Temple's bound for Li₄HeH₄¹⁷⁺ as a centred tetrahedron with a larger concentric tetrahedron

Nucleus 1 (charge 2) is at the origin; nuclei 2–5 (charge 3) are 0.96 from the origin along (1,1,1), (1,−1,−1), (−1,1,−1) and (−1,−1,1); nuclei 6–9 (charge 1) are 1.92 from the origin along (1,1,1), (1,−1,−1), (−1,1,−1) and (−1,−1,1). They are held fixed. An electron in ℝ³, at distances r₁, …, r₉ from them, has H = −½Δ − 2/r₁ − 3/r₂ − 3/r₃ − 3/r₄ − 3/r₅ − 1/r₆ − 1/r₇ − 1/r₈ − 1/r₉ in atomic units. We enclose its ground energy E from a trial function's mean ⟨H⟩ and variance σ².

Bounds are rounded outwards (lower ones down, upper ones up), and gaps come from the printed numbers. Each basis's ⟨H⟩ and Eckart's numerator are rounded up, and ρ and Eckart's denominator down.

The point group Td makes the sites within {2–5} and {6–9} equivalent. The distances, which the sums use unrounded, are
site | to 1 | to 2–5 | to 6–9 | others' charge/distance, summed | ⟨H⟩ in its 1s orbital
1 | – | 0.96 (×4) | 1.92 (×4) | 14.6 | −15.8
2 | 0.96 | 1.57 (×3) | 0.96, 2.42 (×3) | 10.1 | −14.6
6 | 1.92 | 0.96, 2.42 (×3) | 3.14 (×3) | 8.85 | −8.28

The ground state has no node, so the group leaves it unchanged, and all trial functions below are invariant too. If ρ is at most the next level of that symmetry, then ⟨(H−E)(H−ρ)⟩ ≥ 0, so E ≥ ⟨H⟩ − σ²/(ρ − ⟨H⟩) once ⟨H⟩ < ρ. Birman–Schwinger with N Sturmian shells on each of the 9 sites and a bounded tail certifies these floors under the first three such levels:
N | lowest | second | third | time
2 | −32.1 | −27.0 | −22.3 | 20 ms
4 | −19.0 | −16.3 | −11.8 | 20 ms
6 | −17.1 | −13.6 | −9.72 | 20 ms
8 | −16.8 | −12.8 | −9.12 | 40 ms
12 | −16.8 | −12.5 | −8.85 | 0.1 s
20 | −16.69 | −12.41 | −8.775 | 2.9 s
So take ρ = −12.5.

As a first trial function u, add up
4e^(−0.6r₁²) + 10e^(−3r₁²) + 5e^(−20r₁²);
−e^(−0.6rᵢ²) + 3e^(−3rᵢ²) + 4e^(−20rᵢ²) for i = 2–5.
With T = −½Δ and V = T − H, normalized u has ⟨T⟩ = 3.33, ⟨V⟩ = 19.89, ‖Tu‖² = 41.2, 2⟨Tu,Vu⟩ = 189.6 and ⟨V²⟩ = 435.0. So ⟨H⟩ is in [−16.56, −16.55] and σ² = ‖Hu‖² − ⟨H⟩² ≈ 41.2 − 189.6 + 435.0 − 274.1, from unrounded integrals, is at most 12.6, which gives E ≥ −16.56 − 12.6/4.05 ≥ −19.7.

Now give each site Gaussians with exponents 0.15×2.5ʲ, j = 0–31 for s, 1–10 for p, 1–6 for d and 2–4 for f, and keep their combinations of that symmetry; the interval integrals take 16 s. Temple uses the Ritz vector, and Lehmann's bound is Temple's maximized over the basis, which grows in j or in angular momentum, whichever gives the smaller σ². The split is the percentage of σ² within 0.05 of a site, from 0.05 to 0.5, and beyond 0.5 (uncertified).
basis | size | ⟨H⟩ | σ² ≤ | split | Temple | Lehmann | its gap/(−E)
s, j≤3 | 12 | −16.33 | 12.8 | 39/54/7 | −19.7 | −19.1 | 17%
s, j≤6 | 21 | −16.64 | 9.15 | 84/15/1 | −18.9 | −18.1 | 8.8%
s, j≤10 | 33 | −16.657 | 2.25 | 78/17/5 | −17.20 | −17.09 | 2.6%
s, j≤15 | 48 | −16.657 | 0.705 | 31/52/17 | −16.83 | −16.81 | 0.92%
sp, j≤15 | 68 | −16.6740 | 0.250 | 76/18/6 | −16.734 | −16.727 | 0.32%
sp, j≤20 | 83 | −16.6740 | 0.0812 | 25/56/19 | −16.694 | −16.692 | 0.11%
spd, j≤20 | 95 | −16.67555 | 0.0282 | 70/22/8 | −16.6824 | −16.6816 | 0.036%
spd, j≤25 | 110 | −16.67555 | 0.0119 | 28/54/18 | −16.6784 | −16.6776 | 0.012%
spdf, j≤25 | 125 | −16.675676 | 0.00278 | 76/16/8 | −16.67635 | −16.67625 | 0.0034%
spdf, j≤31 | 143 | −16.675676 | 0.000985 | 31/45/24 | −16.67592 | −16.67583 | 0.00092%
In the last row Temple's bound is 0.000985/4.18 ≈ 0.00024 under ⟨H⟩, and beats the Sturmian floor −16.69.

Raising the top exponent from 37 to 1431 divides σ² by 4.1 and lifts Temple's bound by 1.7, while the unrounded ⟨H⟩ moves by 0.01. A missing cusp costs variance in proportion to (charge × ψ)² at the site. The best ψ has |ψ| = 1.6 at {1}, |ψ| = 0.88 at {2–5} and |ψ| = 0.021 at {6–9}, which, counting every site, predicts shares of 27%, 73% and <1%; within 0.05 of the sites, the row s, j≤6 has 31%, 69% and <1%.

Leaving out some of the 143 functions moves the two unrounded bounds as follows:
left out | ⟨H⟩ rises by | Lehmann falls by
j>10 | 4.6×10⁻⁵ | 0.30
exponents up to 0.375 | 6.3×10⁻⁷ | 7.3×10⁻⁶
p | 0.0040 | 0.029
d | 0.00024 | 0.0029
f | 0.00012 | 0.0013
those on {1} | 0.10 | 0.085
those on {2–5} | 0.21 | 0.16
those on {6–9} | 3.0×10⁻⁵ | 0.00035

The second level's floor from N = 2, −27.0, is under E itself and can't serve as ρ. With ρ = −16.3 from N = 4, Temple's last gap would be 0.0026 in place of 0.00024. Ignoring symmetry, ρ couldn't exceed the first excited level, about −14.45 (uncertified), which would widen the gap at least 1.8-fold. Lehmann's method with two levels under ρ = −8.78 gives E ≥ −16.67576. Its floor for the second level of this symmetry, with the second Ritz value, puts that level in [−12.38207, −12.38175], which is [4.29360, 4.29401] above E. By Eckart's inequality, at most (⟨H⟩ − E)/(ρ − E) ≤ 8.4×10⁻⁵/4.17 ≤ 2.1×10⁻⁵ of the last Ritz vector's squared norm lies outside the true state. Altogether −16.67576 ≤ E ≤ −16.675676.